The hyperfine ground state of a vacancy with 24 nuclei

A spin 1, S₁, has H = Σ A S₁·I (model values, MHz) with 6 × ¹⁴N (I = 1, A = 60), 3 × ¹⁴N (I = 1, A = 20), 3 × ¹⁴N (I = 1, A = 15), 3 × ¹⁴N (I = 1, A = 10), 6 × ¹¹B (I = 3/2, A = 4) and 3 × ¹¹B (I = 3/2, A = 2). Bound the lowest energy E₀.

Bounds are rounded outwards (lower ones down, upper ones up), term by term in the sums for δ. Errors come from the printed bounds.

E₀ is at least the sum of the minima of H's parts, and for spins a ≤ b a dot product lies between −a(b+1) and ab. Nucleus by nucleus, E₀ ≥ −6×60×1×(1 + 1) − 3×20×1×(1 + 1) − 3×15×1×(1 + 1) − 3×10×1×(1 + 1) − 6×4×1×(3/2 + 1) − 3×2×1×(3/2 + 1) = −1065.

Call the groups' total spins S₂ to S₇. A star of bonds has no sign problem, so by Perron–Frobenius the ground state has each at its largest size, K = 6×1 = 6 for S₂, 3×1 = 3 for S₃, 3×1 = 3 for S₄, 3×1 = 3 for S₅, 6×3/2 = 9 for S₆ and 3×3/2 = 9/2 for S₇. Lieb–Mattis gives its total spin, S = |6 + 3 + 3 + 3 + 9 + 9/2 − 1| = 55/2. The collinear state gives E₀ ≤ −1×(60×6 + 20×3 + 15×3 + 10×3 + 4×9 + 2×9/2) = −540, and group by group E₀ ≥ −60×1×(6 + 1) − 20×1×(3 + 1) − 15×1×(3 + 1) − 10×1×(3 + 1) − 4×1×(9 + 1) − 2×1×(9/2 + 1) = −651.

Slice the couplings into nested layers, each with one coupling to a sum of spins S(…):
  40 S₁·S₂ ≥ −40×1×(6 + 1) = −280
  5 S₁·S(2,3) ≥ −5×1×(9 + 1) = −50
  5 S₁·S(2,3,4) ≥ −5×1×(12 + 1) = −65
  6 S₁·S(2,3,4,5) ≥ −6×1×(15 + 1) = −96
  2 S₁·S(2…6) ≥ −2×1×(24 + 1) = −50
  2 S₁·S(2…7) ≥ −2×1×(57/2 + 1) = −59
So E₀ ≥ −600.

Split S₁ into 2 spins 1/2, and minimize each alone. For spin 1/2 and A > 0 the ground state has every group up and the central spin down, mixed with single flip-flops. Its energy is −ΣAK/2 − δ, where the secular equation reads δ = Σ A²K/(2ΣAK + 2δ − A). Here 2ΣAK = 1080 and A²K = 60²×6 = 21600, 20²×3 = 1200, 15²×3 = 675, 10²×3 = 300, 4²×9 = 144, 2²×9/2 = 18. The right side falls with δ, so upper and lower bounds alternate, starting from half the largest A:
  δ ≤ 30 gives δ ≥ 21600/1080 + 1200/1120 + 675/1125 + 300/1130 + 144/1136 + 18/1138 ≥ 20 + 1.07 + 0.6 + 0.26 + 0.12 + 0.01 = 22.06
  δ ≥ 22.06 gives δ ≤ 21600/1064.12 + 1200/1104.12 + 675/1109.12 + 300/1114.12 + 144/1120.12 + 18/1122.12 ≤ 20.3 + 1.09 + 0.61 + 0.27 + 0.13 + 0.02 = 22.42
  δ ≤ 22.42 gives δ ≥ 21600/1064.84 + 1200/1104.84 + 675/1109.84 + 300/1114.84 + 144/1120.84 + 18/1122.84 ≥ 20.284 + 1.086 + 0.608 + 0.269 + 0.128 + 0.016 = 22.391
  δ ≥ 22.391 gives δ ≤ 21600/1064.782 + 1200/1104.782 + 675/1109.782 + 300/1114.782 + 144/1120.782 + 18/1122.782 ≤ 20.286 + 1.087 + 0.609 + 0.27 + 0.129 + 0.017 = 22.398
So E₀ ≥ −2×(1080/4 + 22.398) = −584.796.

From above, couple spins of sizes a and b to c (a ⊗ b → c), step by step. In a coupled state Sᵢ acts as gᵢS(X) (projection theorem), with g = 1 at first. Joining X to Y adds the energy G times the product S(X)·S(Y), where G = Σ A gᵢgⱼ over the bonds between them:
  Align S(2,3) to 9: g = 1/3 for spin 3 and 2/3 for spin 6.
  Align S(4,5,6,7) to 39/2: g = 2/13 for spin 3, 3/13 for spin 9/2 and 6/13 for spin 9.
  S₁ with S(2,3), 1 ⊗ 9 → 8: product (72 − 2 − 90)/2 = −10, G = 60×(2/3) + 20×(1/3) = 140/3, energy −1400/3; g scales by (2 − 10)/72 = −1/9 and 10/9.
  S(1,2,3) with S(4,5,6,7), 8 ⊗ 39/2 → 55/2: product (783.75 − 72 − 399.75)/2 = 156, G = 15×(−1/9)×(2/13) + 10×(−1/9)×(2/13) + 4×(−1/9)×(6/13) + 2×(−1/9)×(3/13) = −80/117, energy −320/3.
So E₀ ≤ −1400/3 − 320/3 = −1720/3, with S = 55/2.

Diagonalizing 28 states certifies −584.31 ≤ E₀ ≤ −584.30 MHz. Measured from the upper end, and relative to the 44.3 that it gains below the collinear state, the errors are 1085% for nuclei, 151% for groups, 35% for layers, 1.1% for δ and 25% for the coupled state. At total Sᶻ = 55/2, ⟨Sᶻ⟩ ≈ −0.918 for S₁, 5.926 for S₂, 2.996 for S₃, 2.998 for S₄, 2.999 for S₅, 9.000 for S₆ and 4.500 for S₇, which add up to it apart from rounding.